A ring of 21 squares around 1/2 of a flux quantum

· A B C · · · ·
D E F G H I J K
L M ○ N O · · P
Q R S T U · · ·

A flux f = 1/2 threads the hole ○, and the lettered unit squares are field-free, with Neumann walls. Bound the lowest eigenvalue λ₁ of the continuum magnetic Laplacian.

Bounds, including those on the difference between two levels, are rounded outwards (lower ones down, upper ones up). Gaps and that difference come from the printed bounds.

For an upper bound, let ψ have constant modulus, and let its phase change only across the strips from the hole to the outside: S of length 1; BF, LM and NO of length 2. They add like resistors, to Σ1/length = 5/2, so λ₁ ≤ π²/(21×5/2) ≤ 0.188.

From below, split ψ into its means on the squares and a remainder, which costs at least π². That gives 1/λ₁ ≤ 1/a + 1/π², where a is the lowest level of the squares' graph Laplacian, with the phase π on RS. Less 0.0447, that matrix has these Gaussian pivots:

square | neighbours | diagonal | pivot
A | B E | 1.9553 | 1.955
B | A C F | 2.9553 | 2.444
C | B G | 1.9553 | 1.546
D | E L | 1.9553 | 1.955
E | A D F M | 3.9553 | 2.797
F | B E G | 2.9553 | 1.866
G | C F H N | 3.9553 | 2.360
H | G I O | 2.9553 | 2.532
I | H J | 1.9553 | 1.560
J | I K | 1.9553 | 1.314
K | J P | 1.9553 | 1.194
L | D M Q | 2.9553 | 2.303
M | E L R | 2.9553 | 1.710
N | G O T | 2.9553 | 2.387
O | H N U | 2.9553 | 1.704
P | K | 0.9553 | 0.091
Q | L R | 1.9553 | 1.313
R | M Q S | 2.9553 | 0.927
S | R T | 1.9553 | 0.877
T | N S U | 2.9553 | 1.622
U | O T | 1.9553 | 0.0013

All 21 are positive, so a > 0.0447 and λ₁ ≥ 0.0444. On Crouzeix–Raviart triangles of diameter h:

h | edges | Liu's bound | linear Ritz | gap/Ritz | time
1 | 141 | 0.0481 | 0.0590 | 18% | 20 ms
1/2 | 534 | 0.0509 | 0.0553 | 8.0% | 40 ms
1/4 | 2076 | 0.0521 | 0.0539 | 3.3% | 80 ms
1/8 | 8184 | 0.05262 | 0.05330 | 1.3% | 0.4 s

Given Liu's bound on a higher level, Lehmann–Goerisch with quartic elements encloses two.

f | graph bound | given | λ₁ | λ₂ | strips' bound
1/10 | 0.00309 | λ₃ ≥ 0.363 | 0.003772 to 0.003773 | 0.1170 to 0.1171 | 2π²/2625 ≤ 0.00752
1/5 | 0.0118 | λ₃ ≥ 0.317 | 0.01452 to 0.01453 | 0.1174 to 0.1175 | 8π²/2625 ≤ 0.0301
3/10 | 0.0249 | λ₃ ≥ 0.27 | 0.03019 to 0.03020 | 0.1183 to 0.1184 | 6π²/875 ≤ 0.0677
2/5 | 0.0382 | λ₃ ≥ 0.233 | 0.04587 to 0.04588 | 0.1199 to 0.1200 | 32π²/2625 ≤ 0.121
9/20 | 0.0428 | λ₃ ≥ 0.223 | 0.05106 to 0.05107 | 0.1206 to 0.1207 | 27π²/1750 ≤ 0.153
1/2 | 0.0444 | λ₃ ≥ 0.219 | 0.05295 to 0.05296 | 0.1210 to 0.1211 | 2π²/105 ≤ 0.188

At f = 1/2 they avoid crossing by 0.0680 to 0.0682, and the lower quartic state has these probabilities, in percent and uncertified:

   ·  2.5  3.1  3.9    ·    ·    ·    ·
 1.3  1.8  2.8  4.0  5.9  9.7 14.1 17.1
 0.8  0.7    ○  3.3  4.4    ·    · 18.2
 0.4  0.1  0.4  2.1  3.4    ·    ·    ·